Ground state of 19 particles with the Coulomb repulsion 1/r on a prolate spheroid

19 identical classical particles lie on the spheroid ρ² + (z/2)² = 1 (ρ is the distance from the z axis). Each of the 171 pairs adds v = 1/r, with r the straight-line distance. Enclose the lowest energy E₀ over all configurations.

Bounds are rounded outwards (lower ones down, upper ones up). Gaps come from the printed bounds.

The tangent in r² at r = 2.91 gives v ≥ 0.51546 − 0.020291r² (rounded outwards). All points lie in a ball of squared radius 4, so Σ_pairs r² ≤ 1444, and E₀ ≥ 58.8. A regular 19-gon at ρ = 1 has the distances 0.329, 0.649, 0.952, 1.228, 1.471, 1.674, 1.832, 1.939, 1.993. Unrounded, they give v = 3.038, 1.540, 1.051, 0.8141, 0.6796, 0.5973, 0.5460, 0.5158, 0.5017, so E₀ ≤ 176.4.

The best of 600 numerical descents (point group C2), with its particles grouped by place on the meridian, and with distances and energies from the unrounded positions:
particles | ρ | z | azimuths φ (°) | nearest r | Σv within
1 | 0.117 | 1.986 | 146 | 0.744 | 0
4 | 0.56 to 0.76 | 1.3 to 1.65 | 0 92 179 266 | 0.74 to 0.98 | 5.55042
4 | 0.93 to 0.98 | 0.4 to 0.73 | 22 148 230 309 | 1.03 to 1.17 | 4.10943
1 | 1 | 0 | 74 | 1.116 | 0
4 | 0.93 to 0.98 | −0.73 to −0.4 | 0 125 199 278 | 1.03 to 1.17 | 4.10943
4 | 0.56 to 0.76 | −1.65 to −1.3 | 55 147 241 329 | 0.74 to 0.98 | 5.55042
1 | 0.117 | −1.986 | 2 | 0.744 | 0
Pairs between rows add 82.38338. The total, verified and rounded up, gives E₀ ≤ 101.704.

Let K(x, x′) = Σ_m K_m(s, s′) cos m(φ − φ′), s being the place on the meridian. If each K_m is a positive semidefinite form in a few functions of s, then Σ_ij K, with i = j included, is a sum of squares. Subtracting it and sharing the one-body terms among the pairs gives E₀ ≥ 171 min [v − 2K(x, x′) + W(x) + W(x′)] with W = −K(x, x)/18. With functions adapted to the trial configuration above, a semidefinite program picks K at sampled positions, and the minimum is then bounded rigorously on small cells that cover all positions. Its dual, the relaxed optimum, is a pair distribution that no configuration need have. The table gives its (uncertified) particle count and mean z in zones cut midway between the rows above. Gaps are relative to 19a|v′(a)| = 19.4, with a = 0.978 the median nearest distance.
functions for m = 0, 1, … | relaxed optimum | lower bound | gap | seconds
5 3 | 2.22 at 1.96, 1.41 at 1.59, 3.84 at 0.78, 4.11 at −0.01, 3.83 at −0.8, 1.41 at −1.58, 2.18 at −1.96 | 94.73 | 36% | 7.3
7 4 3 1 | 1.59 at 1.93, 2.35 at 1.54, 4.07 at 0.86, 2.97 at ≈0, 4.06 at −0.85, 2.35 at −1.54, 1.61 at −1.93 | 99.20 | 13% | 6.5
9 7 5 4 2 | 1.26 at 1.99, 4.36 at 1.34, 3.16 at 0.53, 1.65 at −0.02, 2.96 at −0.55, 4.37 at −1.34, 1.24 at −1.98 | 101.344 | 1.9% | 5.9
13 10 9 7 6 4 2 | 0.98 at 1.99, 3.89 at 1.47, 4.26 at 0.56, 0.73 at −0.01, 4.23 at −0.55, 3.93 at −1.47, 0.98 at −1.99 | 101.573 | 0.68% | 7.3
13 12 12 11 10 8 7 5 3 1 | 1.02 at 1.98, 3.91 at 1.46, 4.34 at 0.54, 0.45 at ≈0, 4.37 at −0.54, 3.89 at −1.46, 1.02 at −1.98 | 101.604 | 0.52% | 21

Of the best kernel's gap of 0.100 (with shares from unrounded values), 30% is the trial's Σ_ij K, led by m = 2 (12%), m = 3 (8%) and m = 1 (7%). Passing from sampled positions to whole cells loses 32%, and the rest is pairs above the minimum.

The number n of particles with |z| < 2 cos(15π/32) ≈ 0.196 is 1 in the trial and 0.43 in the best kernel's relaxed optimum. Adding up the table's zones by their means would give 0.45, but the cut runs through a zone. Once n is fixed, pairs with two, one or no particles there can have separate minima. For n = 1 a new kernel gives 18 × 0.594288 + 153 × 0.594169 ≥ 101.605. One more kernel is made for n = 0 and one for n = 2 to 19 together (50 s in all), and each n takes the best bound from any kernel, the earlier ones included:
n | E, at least
0 | 101.604
1 | 101.605
2 | 101.608
3 | 101.615
4 | 101.622
5 | 101.628
6 | 101.635
7 | 101.641
8 | 101.647
9 | 101.653
10 | 101.658
11 | 101.663
12 | 101.668
13 | 101.673
14 | 101.678
15 | 101.682
16 | 101.686
17 | 101.690
18 | 101.694
19 | 101.697
No value of n is ruled out. In all, 101.604 ≤ E₀ ≤ 101.704, a gap of 0.52% against the tangent's 221%.